Two qubits with XY exchange, and two modes with longitudinal and transverse coupling

With Pauli matrices X, Y, Z and untruncated oscillators a and b, in units of a's quantum,
H = 0.5(Z₁ + Z₂) + 0.5(X₁X₂ + Y₁Y₂) + a†a + b†b + 0.3(Z₁ − Z₂)(a + a†) + (0.5X₁ + 0.25X₂)(b + b†).
Bound the ground energy E from below, by sums of squares and by constraints on the ground state's moments.

Bounds are rounded outwards (lower ones down, upper ones up). Gaps and percentages come from the printed numbers, unless stated otherwise.

H is real and commutes with Z₁Z₂(−1)^(b†b). A Ritz state with up to 8 quanta gives E ≤ −1.18214776, which is S ≈ 0.182 below the uncoupled level at −1.000. Dropping the squares A†A with A = 0.3(Z₁ − Z₂) + a and A†A with A = 0.5X₁ + 0.25X₂ + b leaves −0.4925 + 0.5(Z₁ + Z₂) + 0.25X₁X₂ + 0.5Y₁Y₂ + 0.18Z₁Z₂, so E ≥ −1.4225, a gap of 1.3 S.

Any other squares A†A may be dropped too, if what remains acts on the qubits alone. Letting A combine a, a†, b, b† and qubit operators of the same symmetry gives −1.2843, closing 57% of that gap. Further terms in A, the best pair first, with the runners-up in brackets:
iY₁b and iY₁b†: −1.2257, 82% closed (in their place, the pair with iY₁a would reach about −1.2257 and that with iY₂b −1.2426).
Z₁X₂b and Z₁X₂b†: −1.2039, 91% closed (in their place, the pair with Z₁a would reach about −1.2042 and that with Z₁Z₂a −1.2045).
X₁X₂a and X₁X₂a†: −1.1932, 95% closed (in their place, the pair with Y₁Y₂a would reach about −1.1936 and that with Z₁Z₂a −1.1947).
Z₂a and Z₂a†: −1.1866, 98% closed (in their place, the pair with iX₁Y₂a would reach about −1.1866 and that with Y₁Y₂a −1.1877).
X₂b and X₂b†: −1.1844, 99% closed (in their place, the pair with iY₁Z₂b would reach about −1.1848 and that with iZ₁Y₂b −1.1849).

Pruned and rounded, such a certificate is H = R + Σ Qᵢⱼvᵢ†vⱼ, with Q positive semidefinite and given by its lower triangle:
v = (Z₁, Z₂, iX₁Y₂, iY₁X₂, a, a†, iY₁b, iY₁b†, X₁X₂a, Z₁X₂b, Z₁X₂b†),
Q = [0.25; −0.149, 0.112; −0.13, 0.09, 0.104; 0.159, −0.096, −0.102, 0.146; 0.107, −0.121, −0.032, 0.038, 0.486; 0.1, −0.065, −0.062, 0.067, 0, 0.056; 0.32, −0.141, −0.129, 0.176, 0.028, 0.113, 0.566; 0.062, −0.052, −0.044, 0.037, 0.057, 0.031, 0.044, 0.03; −0.029, 0.03, 0.114, −0.093, 0, 0, 0.023, −0.017, 0.458; −0.021, 0.039, 0.037, 0.075, −0.009, −0.033, −0.025, −0.043, −0.003, 0.373; 0.058, −0.046, −0.052, 0.043, 0.016, 0.032, 0.043, 0.025, −0.056, −0.044, 0.031].
Expanding reproduces H's terms with oscillators, for example:
Z₁a: 0.107 + 0.1 + 0.093 = 0.3
Z₂a: −0.121 − 0.065 − 0.114 = −0.3
X₁b: 0.32 + 0.062 + 0.075 + 0.043 = 0.5
X₂b: −0.021 + 0.058 + 0.176 + 0.037 = 0.25
a†a: 0.486 + 0.056 + 0.458 = 1
b†b: 0.566 + 0.03 + 0.373 + 0.031 = 1
iX₁Y₂a: 0.03 + 0.032 − 0.062 = 0
iY₁X₂a: −0.029 − 0.038 + 0.067 = 0
iY₁Z₂b: −0.141 + 0.052 + 0.037 + 0.052 = 0
iZ₁Y₂b: 0.039 + 0.046 − 0.129 + 0.044 = 0
What remains is R = −0.729 + 0.5(Z₁ + Z₂) − 0.048(X₁X₂ − Y₁Y₂) + 0.502Z₁Z₂, whose lowest eigenvalue gives E ≥ −1.232. This short version closes 79% of the first gap.

Allowing every A that is linear in the oscillators is the same as minimizing ⟨H⟩ over moments of degree 2 with all ⟨A†A⟩ ≥ 0, and gives −1.18283. An eigenstate also has ⟨[H, O]⟩ = 0, which that optimum violates. Of the most violated cases, these four gain most, with shares from unrounded bounds:
[H, Z₂a] = 0.3 − 0.3Z₁Z₂ − Z₂a − i(X₁Y₂a − Y₁X₂a) − 0.5i(Y₂ab + Y₂b†a) has the mean −0.0049. Imposed alone, it closes 1.7% of what is left.
[H, Z₁a] = −0.3 + 0.3Z₁Z₂ − Z₁a + i(X₁Y₂a − Y₁X₂a) − i(Y₁ab + Y₁b†a) has the mean 0.0050. Imposed alone, it closes 1.4% of what is left.
[H, iX₁Y₂a] = −0.3(X₁X₂ + Y₁Y₂) + Z₁a − Z₂a + X₁X₂a − Y₁Y₂a − iX₁Y₂a − 0.6(X₁X₂a² + X₁X₂a†a + Y₁Y₂a² + Y₁Y₂a†a) − 0.5(X₁Z₂ab + X₁Z₂b†a) has the mean 0.0052. Imposed alone, it closes under 1% of what is left.
[H, iY₁X₂a] = 0.3(X₁X₂ + Y₁Y₂) − Z₁a + Z₂a + X₁X₂a − Y₁Y₂a − iY₁X₂a + 0.6(X₁X₂a² + X₁X₂a†a + Y₁Y₂a² + Y₁Y₂a†a) − Z₁X₂ab − Z₁X₂b†a has the mean −0.0050. Imposed alone, it closes under 1% of what is left.
A ground state has ⟨O†[H, O]⟩ ≥ 0 as well, since O cannot lower its energy. The cases that limit the fourth moments are
O = a²: ⟨0.6(Z₁a†²a − Z₂a†²a) + 2a†²a²⟩ ≤ 0.
O = ab: ⟨0.5X₁a†b†a + 0.25X₂a†b†a + 0.3(Z₁a†b†b − Z₂a†b†b) + 2a†b†ab⟩ ≤ 0.
O = b²: ⟨X₁b†²b + 0.5X₂b†²b + 2b†²b²⟩ ≤ 0.

In the table O runs over the products whose commutator fits the degree, and ⟨Oᵢ†[H, Oⱼ]⟩ is a positive matrix.
constraints | moments | lower bound | gap/S | time
degree 2: squares | 65 | −1.18283 | 0.0037 | 30 ms
and [H, O] | 65 | −1.18254 | 0.0022 | 30 ms
and O†[H, O] | 65 | −1.18254 | 0.0022 | 50 ms
degree 4: squares alone | 291 | −1.18283 | 0.0037 | 0.4 s
and O†[H, O] for O = a², ab, b² | 291 | −1.1821515 | 2.1e-5 | 0.3 s
and [H, O] | 291 | −1.1821500 | 1.2e-5 | 0.4 s
and O†[H, O] | 291 | −1.18214777* | 5.5e-8 | 1 s
*Proved, but the solver was too inaccurate to tell whether these constraints give more.
Squares of degree 4 alone gain nothing, as their quartic terms cannot cancel. The solver's residuals are bounded with the ground state's ‖aᵏψ‖ ≤ 0.6ᵏ and ‖bᵏψ‖ ≤ 0.75ᵏ, which follow from taking those powers for O. Maximizing ⟨H⟩ under the last row's constraints gives E ≤ −1.182123 with no trial state.

With ⟨H⟩ held below the Ritz bound, the sixth row encloses these moments of the equal mixture of ground states:
moment | first row's optimum (uncertified) | proved
⟨Z₁⟩ | 0.066 | [0.0681, 0.0683]
⟨Z₂⟩ | −0.144 | [−0.1438, −0.1436]
⟨X₁X₂⟩ | −0.861 | [−0.8642, −0.8640]
⟨Y₁Y₂⟩ | −0.839 | [−0.8417, −0.8415]
⟨Z₁a⟩ | −0.233 | [−0.2302, −0.2301]
⟨Z₂a⟩ | 0.262 | [0.2584, 0.2586]
⟨X₁b⟩ | −0.190 | [−0.1902, −0.1900]
⟨X₂b⟩ | 0.135 | [0.1359, 0.1360]
⟨a²⟩ | 0.149 | [0.1465, 0.1467]